Bounds on the spin states of a dimer of σ-, π- and δ-bonded ions with 11 electrons

The cluster has eight orbitals and 11 electrons, with model parameters in eV:
- ion A: orbitals σ, π, π′ and δ at ε = 0, with σ raised by 1; U = 5, J = 0.8
- ion B: orbitals σ, π, π′ and δ at ε = −0.5, with σ raised by 1; U = 5, J = 0.8
Each atom has Σ εᵢnᵢ + U Σ nᵢ↑nᵢ↓, plus Kanamori's (U − 5J/2)nᵢnⱼ − 2J Sᵢ·Sⱼ + J(c†ᵢ↑c†ᵢ↓cⱼ↓cⱼ↑ + h.c.) for each pair of its orbitals. The hopping −t Σσ (c†ᵢσ cⱼσ + h.c.) has t = 0.8 for A(σ)–B(σ); t = 0.4 for A(π)–B(π) and A(π′)–B(π′); t = 0.1 for A(δ)–B(δ).

E(S) is this finite model's lowest energy with total spin S, measured from 78.4 eV, the rounded minimum without hopping. Which spin is lowest, and how much of the Hilbert space does a proof need?

Bounds are rounded outwards (lower ones down, upper ones up). Unless stated otherwise, differences and percentages come from the printed numbers.

Write n(s) for an atom with n electrons and spin s. The atomic multiplets used below are
- A: 4(2) at 16.6; 4(1) at 19.319; 5(3/2) at 31.8 and 32.8; 5(1/2) at 33.6 and 34.2; 6(1) at 49.6 and 50.6; 6(0) at 51.2
- B: 5(3/2) at 29.3; 5(1/2) at 31.1 and 31.7; 6(1) at 46.6 and 47.6; 6(0) at 47.528, 48.2 and 49.2; 7(1/2) at 66.5 and 67.5

Sort the states of spin S into classes by the multiplet on each atom. If a state's parts have lengths xₖ, then ⟨H⟩ ≥ Σ fₖxₖ² − 2Σ τₖₗxₖxₗ, where fₖ is class k's atomic energy and τₖₗ, for l < k, is the norm of the hopping between two classes. So this comparison matrix's lowest eigenvalue bounds E(S) from below. H also conserves the parity of the electron count in each of {A(σ), B(σ)}, {A(π), B(π)}, {A(π′), B(π′)} and {A(δ), B(δ)}, so each parity sector can have its own matrix, and E(S) is at least the least of their bounds. Numerically a lowest state lies in (even, even, odd, even) for S = 1/2 and (even, odd, odd, odd) for S = 3/2 and 5/2. There the matrix has 62 classes for S = 1/2, 28 classes for S = 3/2 and four classes for S = 5/2, of which the table lists the main ones.

class | A B | f | τ to earlier rows, S = 1/2 | τ to earlier rows, S = 3/2 | τ to earlier rows, S = 5/2 | x² at the bound, S = 3/2 | true weight
1 | 5(3/2) 6(1) | 0 | – | – | – | 0.578 | 0.642
2 | 6(1) 5(3/2) | 0.5 | 0.133 to 1 | 0.412 to 1 | 0.618 to 1 | 0.231 | 0.233
3 | 5(3/2) 6(0) | 1.6 | no such state | – | no such state | 0.019 | 0.012
4 | 5(3/2) 6(0) | 1.928 | no such state | – | no such state | 0.007 | 0.005
5 | 6(0) 5(3/2) | 2.1 | no such state | – | no such state | 0.008 | 0.004
6 | 5(1/2) 6(1) | 2.4 | 0.536 to 2 | 0.424 to 2, 0.574 to 5 | no such state | 0.030 | 0.013
7 | 5(1/2) 6(1) | 2.8 | 0.871 to 2 | 0.689 to 2, 0.533 to 5 | no such state | 0.028 | 0.022
8 | 6(1) 5(1/2) | 2.9 | 0.536 to 1, 0.200 to 6, 0.308 to 7 | 0.424 to 1, 0.574 to 3, 0.337 to 6, 0.616 to 7 | no such state | 0.030 | 0.012
9 | 6(1) 5(1/2) | 3.3 | 0.871 to 1, 0.308 to 6, 0.0111 to 7 | 0.689 to 1, 0.533 to 3, 0.563 to 4, 0.616 to 6, 0.0343 to 7 | no such state | 0.040 | 0.037
10 | 5(1/2) 6(0) | 4 | 0.499 to 8, 0.533 to 9 | no such state | no such state | – | –
11 | 5(1/2) 6(0) | 4.4 | 0.924 to 8, 0.0295 to 9 | no such state | no such state | – | –
12 | 6(0) 5(1/2) | 4.5 | 0.499 to 6, 0.533 to 7, 0.443 to 10, 0.533 to 11 | no such state | no such state | – | –
13 | 4(2) 7(1/2) | 4.7 | no such state | 0.352 to 1, 0.454 to 3, 0.847 to 4 | 0.574 to 1 | 0.006 | 0.005
14 | 4(1) 7(1/2) | 8.419 | 0.872 to 1, 0.308 to 6, 0.194 to 7, 0.534 to 10, 0.514 to 11 | 0.689 to 1, 0.534 to 3, 0.0354 to 4, 0.616 to 6, 0.598 to 7 | no such state | 0.008 | 0.007
the rest | … | … | … | … | … | 0.015 | 0.008

With their entries unrounded, the whole matrices' lowest eigenvalues are at least −0.605, −0.702 and −0.476. Next, keep all states below a cut in f. Alone they give an upper bound. Keeping their coupling to the rest, whose own block is replaced by floors from its comparison matrix, gives a lower bound. For S = 3/2 the cuts keep 21, 167, 349, 436 and 496 of 504 states. The last row is a verified diagonalization, and the others took 6.9 s in all.

method | E(1/2) | E(3/2) | E(5/2)
classes by charge alone | ≥ −1.742 | ≥ −1.648 | ≥ −1.026
classes by multiplet | ≥ −0.711 | ≥ −0.755 | ≥ −0.476
classes by multiplet and parity | ≥ −0.625 | ≥ −0.702 | ≥ −0.476
cut at 1 eV | [−0.625, −0.073] | [−0.702, −0.231] | [−0.461, −0.416]
cut at 3 eV | [−0.625, −0.188] | [−0.702, −0.321] | [−0.461, −0.416]
cut at 6 eV | [−0.604, −0.370] | [−0.627, −0.449] | [−0.461, −0.452]
cut at 10 eV | [−0.520, −0.498] | [−0.574, −0.564] | [−0.461, −0.460]
cut at 16 eV | [−0.520, −0.518] | [−0.574, −0.572] | [−0.461, −0.460]
all states | [−0.5197, −0.5196] | [−0.5733, −0.5732] | [−0.4610, −0.4609]

For S = 3/2 the multiplet bound in the sector shown misses the last row's upper end by 0.1288 eV, or 22% of |E(3/2)|, which measures the gain from hopping. Making the true state's couplings between classes all negative accounts for 13% of the unrounded slack; that part is interference around loops of classes. The ground state is a quartet, and the doublet is 53.5 to 53.7 meV higher. Given its upper bound, the rows down to the cut at 10 eV already exclude the other spins shown.

With every hopping scaled, the bound by multiplet and parity and a numerical eigenvector give these brackets.

factor | E(1/2) | E(3/2) | E(5/2) | width/|E(3/2)|
0.25 | [−0.0349, −0.0321] | [−0.0414, −0.0376] | [−0.0482, −0.0471] | 10%
0.5 | [−0.144, −0.128] | [−0.168, −0.147] | [−0.1637, −0.1596] | 14%
1.5 | [−1.539, −1.167] | [−1.588, −1.257] | [−0.834, −0.802] | 26%
2 | [−2.834, −2.025] | [−2.685, −2.133] | [−1.36054, −1.36053] | 26%